Building Bazley's bound for ¹A₁, ³B₂ and ¹B₂ in Be₂H⁷⁺ (equilateral triangle, R = 0.8 bohr)

Two electrons move in the continuum around fixed nuclei: Be(1), Be(2) and H form an equilateral triangle of side R, where R = 0.8. In atomic units Ĥ = h₁ + h₂ + 1/r₁₂, with h = −∇²/2 − 4/r_Be(1) − 4/r_Be(2) − 1/r_H. Energies omit the nuclear repulsion, 2·4/0.8 + 16/0.8 = 30. The point group is C2v, with Be(1) at (0, 0.40, −0.08), Be(2) at (0, −0.40, −0.08) and H at (0, 0, 0.62). In each of the sectors ¹A₁ (totally symmetric), ³B₂ (transforming like y) and ¹B₂, the levels are E₀ ≤ E₁ ≤ …, with each multiplet counted once. Which configurations carry the lower bound on E₀?

Bounds are rounded outwards (lower ones down, upper ones up). Gaps and percentages come from the printed numbers.

The states of h below −3.4 are counted by the eigenvalues above 1 of its Birman–Schwinger kernel. Expanding that in 1518 Sturmians, with a bound on the rest, shows that eigenvalue number 14 is at most 0.946, so there are only 13: 6×a₁ + 3×b₂ + 3×b₁ + a₂. Gaussian orbitals |i⟩ approximate those, and 4×a₁ + 2×b₂ + a₂ + 2×b₁ more, marked °, allow for correlation. Bounds on their residuals prove h ≥ Σ eᵢ|i⟩⟨i| − 3.4(1 − P), where P projects on all 22. These are the main ones used below, with their radius about the centre of charge, their mean inverse distance from each kind of centre (which shows where they sit) and their e:

orbital | √⟨r²⟩ | ⟨1/r_Be(1)⟩ | ⟨1/r_H⟩ | e
1a₁ | 0.504 | 2.68 | 1.37 | −15.475
1b₂ | 0.597 | 2.83 | 1.21 | −12.440
2a₁ | 0.834 | 1.34 | 1.95 | −7.730
3a₁ | 1.2 | 1.09 | 0.87 | −5.860
4a₁ | 1.0 | 1.33 | 1.05 | −5.244
2b₂ | 1.4 | 1.03 | 0.94 | −4.835
3b₂ | 1.3 | 1.00 | 0.80 | −4.536
7a₁° | 1.2 | 1.64 | 1.04 | −2.677
8a₁° | 1.1 | 2.14 | 1.24 | −2.151
5b₂° | 1.2 | 2.19 | 0.95 | −1.368

Without repulsion a configuration has its bare energy, the sum of its e. A state with an electron outside P is only known to lie above −15.475 − 3.4 = −18.875, a ceiling on every bound from these orbitals. Bazley's projection restores part of the repulsion: by Cauchy–Schwarz, 1/r₁₂ is at least the operator that is (Q r₁₂ Q)⁻¹ on a set Q of configurations and 0 elsewhere, so that replacement lowers every level. A bound is set either by an eigenvalue of the matrix inside Q or by something left outside. Q starts from the lowest configuration. Each later step adds the lowest one outside if that holds the bound down, and otherwise the one that gains most at that step. The first few give a certificate: with their bare energies D on a diagonal and a rounded matrix M ≥ Q r₁₂ Q, completing squares in D + M⁻¹ − x leaves as many negative ones as there are eigenvalues below x. That is done with the exact M⁻¹ and shown rounded, without terms under 0.0005, and rounding M and x can leave it a little below the table's row for the same configurations. The conclusions use each table's last row, and not these short certificates.

¹A₁ has 10·11/2 (a₁⊗a₁) + 5·6/2 (b₂⊗b₂) + 5·6/2 (b₁⊗b₁) + 2·3/2 (a₂⊗a₂) = 88 configurations. From above, 256 correlated Gaussians give −29.0112, which leaves 1.9388 to recover from bare (1a₁)².

added to Q | its bare energy | bound set by | E₀ ≥ | recovered
(1a₁)² | −15.475 − 15.475 = −30.950 | Q's matrix | −29.399 | 80.0%
(1b₂)² | −12.440 − 12.440 = −24.880 | Q's matrix | −29.303 | 84.9%
1a₁ 3a₁ | −15.475 − 5.860 = −21.335 | Q's matrix | −29.264 | 87.0%
1a₁ 7a₁° | −15.475 − 2.677 = −18.152 | Q's matrix | −29.219 | 89.3%
1b₂ 5b₂° | −12.440 − 1.368 = −13.808 | Q's matrix | −29.211 | 89.7%
1b₂ 2b₂ | −12.440 − 4.835 = −17.275 | Q's matrix | −29.203 | 90.1%
1b₂ 3b₂ | −12.440 − 4.536 = −16.976 | Q's matrix | −29.198 | 90.4%
all 88 |  | Q's matrix | −29.120 | 94.4%

For the first three, with x = −29.27:

rows of M | rows of M⁻¹, to four decimals | diagonal of D + M⁻¹ − x
0.646  −0.191  −0.146 | 1.7167  0.4259  0.1892 | 0.0367
−0.191  0.749  0.047 | 0.4259  1.4440  −0.0047 | 5.8340
−0.146  0.047  1.219 | 0.1892  −0.0047  0.8432 | 8.7782

The quadratic form is about 8.778(v₃ + 0.022v₁ − 0.001v₂)² + 5.834(v₂ + 0.073v₁)² + 0.0015v₁². Outside Q nothing is below 1a₁ 2a₁ at −23.205, so E₀ ≥ −29.27, against the table's −29.264.

³B₂ has 10·5 (a₁⊗b₂) + 5·2 (b₁⊗a₂) = 60 configurations. From above, 256 correlated Gaussians give −26.6718, which leaves 1.2432 to recover from bare 1a₁ 1b₂.

added to Q | its bare energy | bound set by | E₀ ≥ | recovered
1a₁ 1b₂ | −15.475 − 12.440 = −27.915 | Q's matrix | −26.798 | 89.8%
1b₂ 4a₁ | −12.440 − 5.244 = −17.684 | Q's matrix | −26.781 | 91.2%
1b₂ 3a₁ | −12.440 − 5.860 = −18.300 | Q's matrix | −26.766 | 92.4%
1b₂ 7a₁° | −12.440 − 2.677 = −15.117 | Q's matrix | −26.745 | 94.1%
1b₂ 8a₁° | −12.440 − 2.151 = −14.591 | Q's matrix | −26.736 | 94.8%
1a₁ 2b₂ | −15.475 − 4.835 = −20.310 | Q's matrix | −26.730 | 95.3%
1a₁ 5b₂° | −15.475 − 1.368 = −16.843 | Q's matrix | −26.722 | 96.0%
all 60 |  | Q's matrix | −26.697 | 98.0%

For the first three, with x = −26.767:

rows of M | rows of M⁻¹, to four decimals | diagonal of D + M⁻¹ − x
0.895  −0.132  −0.128 | 1.1522  0.1275  0.1121 | 0.0042
−0.132  1.163  0.034 | 0.1275  0.8746  −0.0105 | 9.9576
−0.128  0.034  1.277 | 0.1121  −0.0105  0.7946 | 9.2616

The quadratic form is about 9.958(v₂ + 0.013v₁ − 0.001v₃)² + 9.262(v₃ + 0.012v₁)² + 0.0012v₁². Outside Q nothing is below 1a₁ 2b₂ at −20.310, so E₀ ≥ −26.767, against the table's −26.766.

¹B₂ has 10·5 (a₁⊗b₂) + 5·2 (b₁⊗a₂) = 60 configurations. From above, 256 correlated Gaussians give −25.3982, which leaves 2.5168 to recover from bare 1a₁ 1b₂.

added to Q | its bare energy | bound set by | E₀ ≥ | recovered
1a₁ 1b₂ | −15.475 − 12.440 = −27.915 | Q's matrix | −25.962 | 77.6%
1a₁ 2b₂ | −15.475 − 4.835 = −20.310 | Q's matrix | −25.930 | 78.9%
1a₁ 5b₂° | −15.475 − 1.368 = −16.843 | Q's matrix | −25.886 | 80.6%
1b₂ 8a₁° | −12.440 − 2.151 = −14.591 | Q's matrix | −25.861 | 81.6%
1b₂ 4a₁ | −12.440 − 5.244 = −17.684 | Q's matrix | −25.822 | 83.2%
1a₁ 3b₂ | −15.475 − 4.536 = −20.011 | Q's matrix | −25.796 | 84.2%
1b₂ 3a₁ | −12.440 − 5.860 = −18.300 | Q's matrix | −25.768 | 85.3%
all 60 |  | Q's matrix | −25.643 | 90.3%

For the first three, with x = −25.891:

rows of M | rows of M⁻¹, to four decimals | diagonal of D + M⁻¹ − x
0.513  −0.112  −0.096 | 2.0358  0.2035  0.2249 | 0.0118
−0.112  1.366  −0.222 | 0.2035  0.7779  0.1797 | 6.3589
−0.096  −0.222  1.070 | 0.2249  0.1797  0.9920 | 10.0400

The quadratic form is about 10.040(v₃ + 0.022v₁ + 0.018v₂)² + 6.356(v₂ + 0.031v₁)² + 0.0005v₁². Outside Q nothing is below 1b₂ 2a₁ at −20.170, so E₀ ≥ −25.891, against the table's −25.886.

Taking out of the full Q every configuration with an orbital of one symmetry lowers the bounds by:

orbitals | ¹A₁ | ³B₂ | ¹B₂
a₁ | 1.830 (to bare (1a₁)²) | 1.218 (to bare 1a₁ 1b₂) | 2.272 (to bare 1a₁ 1b₂)
b₂ | 0.133 | 1.218 (to bare 1a₁ 1b₂) | 2.272 (to bare 1a₁ 1b₂)
b₁ | 0.021 | 0.004 | 0.025
a₂ | 0.003 | 0.004 | 0.025

The full bounds took 15 s. In the vector that attains each (uncertified), the slack comes from the projected repulsion and from replacing h by e. Those two parts reach from the unrounded bound up to that vector's own true energy, and so need not add up to the gap to the Gaussians' upper bound. That gap is also given relative to the ionization energy (the ion's ground energy, from a separate trial function, less this level's upper bound: −15.472 + 29.011 = 13.539 for ¹A₁, −15.472 + 26.671 = 11.199 for ³B₂, −15.472 + 25.398 = 9.926 for ¹B₂).

sector | leading weights | true − projected repulsion | ⟨h₁ + h₂⟩ − bare | gap
¹A₁ | (1a₁)² 0.989, (1b₂)² 0.0083, 1a₁ 3a₁ 0.0011 | 1.8626 − 1.7527 = 0.1099 | 0.0087 | 0.1088 (0.80%)
³B₂ | 1a₁ 1b₂ 0.998, 1b₂ 4a₁ 0.00028, 1b₂ 3a₁ 0.00024 | 1.2240 − 1.2058 = 0.0182 | 0.0077 | 0.0252 (0.23%)
¹B₂ | 1a₁ 1b₂ 0.993, 1a₁ 2b₂ 0.0020 | 2.4574 − 2.2053 = 0.2521 | 0.0165 | 0.2448 (2.5%)